An interlayer exciton above a metal gate

The carriers' planes are d = 0.5 apart, and the nearer is 15 from the gate, so v = 1/√(r² + 0.25) − 1/√(r² + 930.25). In excitonic units the relative motion in the continuum plane has H = −½∇² + V, with V = −v. Enclose E, the lowest level with angular momentum m = 1.

Bounds are rounded outwards (lower ones down, upper ones up), and coefficients so as to raise the parabola. Gaps and percentages come from the printed numbers.

On radial functions, with measure r dr, H = −½(d²/dr² + (1/r)d/dr) + 0.5/r² + V. Near 0, v ≈ 120/61, and far out v ≈ 465/r³. Since V ≥ −1/r, the Coulomb level with no nodes, n = 3/2, gives E ≥ −1²/(2·1.5²) = −2/9. V is concave in r², so it lies below the parabola −0.3286 + 0.007079r² that touches at r = 4.1. Its frequency is ω = √0.014158, so E ≤ −0.3286 + 2ω ≤ −0.0906.

The positive function ψ = r (r + 190)^(−6.27) exp(−0.577r) has
  Hψ/ψ = V − 0.1664645 + 0.915/r − 3.66729/(r + 190) − 22.79145/(r + 190)².
Interval arithmetic shows that this exceeds −0.182 everywhere, so by Barta's theorem E does too.
Some values, each from the unrounded v:
r | r·v | V | parabola | Hψ/ψ
0.1 | 0.193 | −1.93 | −0.329 | 7.04
0.3 | 0.505 | −1.68 | −0.328 | 1.18
0.8 | 0.822 | −1.03 | −0.324 | −0.0698
2 | 0.905 | −0.452 | −0.300 | −0.181
3 | 0.889 | −0.296 | −0.265 | −0.177
5 | 0.833 | −0.167 | −0.152 | −0.170
8 | 0.744 | −0.0930 | 0.124 | −0.164
20 | 0.451 | −0.0226 | 2.50 | −0.161

Temple's E ≥ ⟨H⟩ − variance/(ρ − ⟨H⟩) needs a floor ρ under all but one level of m = 1. Counting nodes in a staircase below V gives ρ = −0.046. The trial φ = r (1 + 0.91r)exp(−0.91r) has Hφ = r (1.6562 − 0.3767855r)exp(−0.91r) + Vφ, so ⟨H⟩ ≈ 0.2070 − 0.3717 = −0.1647, the first term being kinetic, with variance 0.00118. Subtracting 0.00118/0.119 gives E ≥ −0.1747.

Lehmann's and Ritz's bounds from r (1 + αr)exp(−αr), with a geometric sequence of α chosen afresh in each row. The moments (uncertified) are Ritz's, and the variance is that of the mixture with the highest Temple bound. Gaps are relative to the binding at the best upper bound.
functions | first α | ratio | ⟨r⟩ | ⟨v⟩ | variance | lower | upper | gap/binding | seconds, given the α
1 | 0.91 | – | 2.97 | 0.372 | 0.0012 | −0.1747 | −0.1646 | 0.060 | 0.01
2 | 0.75 | 2 | 3.34 | 0.339 | 1.4e-5 | −0.16798 | −0.16786 | 7.1e-4 | 0.01
3 | 0.39 | 2 | 3.34 | 0.340 | 8.0e-6 | −0.167945 | −0.167878 | 4.0e-4 | 0.02
5 | 0.7 | 1.5 | 3.35 | 0.339 | 9.6e-7 | −0.1678952 | −0.1678880 | 4.3e-5 | 0.02
8 | 0.7 | 1.3 | 3.35 | 0.339 | 8.3e-8 | −0.16788825 | −0.16788810 | 8.9e-7 | 0.02

So −0.16788825 ≤ E ≤ −0.16788810. Half of the variance comes from r < 2.0 with one function, and from r < 9.5 with 8. Relative to the binding energy, the earlier lower bounds fall short of the best upper one by 32% (Coulomb) and 8.4% (Barta).

Some low levels:
m, level | lower | upper
0, 1 | −0.62273 | −0.62272
1, 1 | −0.16789 | −0.16788
0, 2 | −0.11364 | −0.11363
2, 1 | −0.04734 | −0.04733
1, 2 | −0.04426 | −0.04425
0, 3 | −0.03152 | −0.03151
So 2p lies at least 0.0542 below 2s, with which 1/r makes it degenerate. The first two s levels' upper bounds give binding energies in the ratio 5.5, against 9 for 1/r.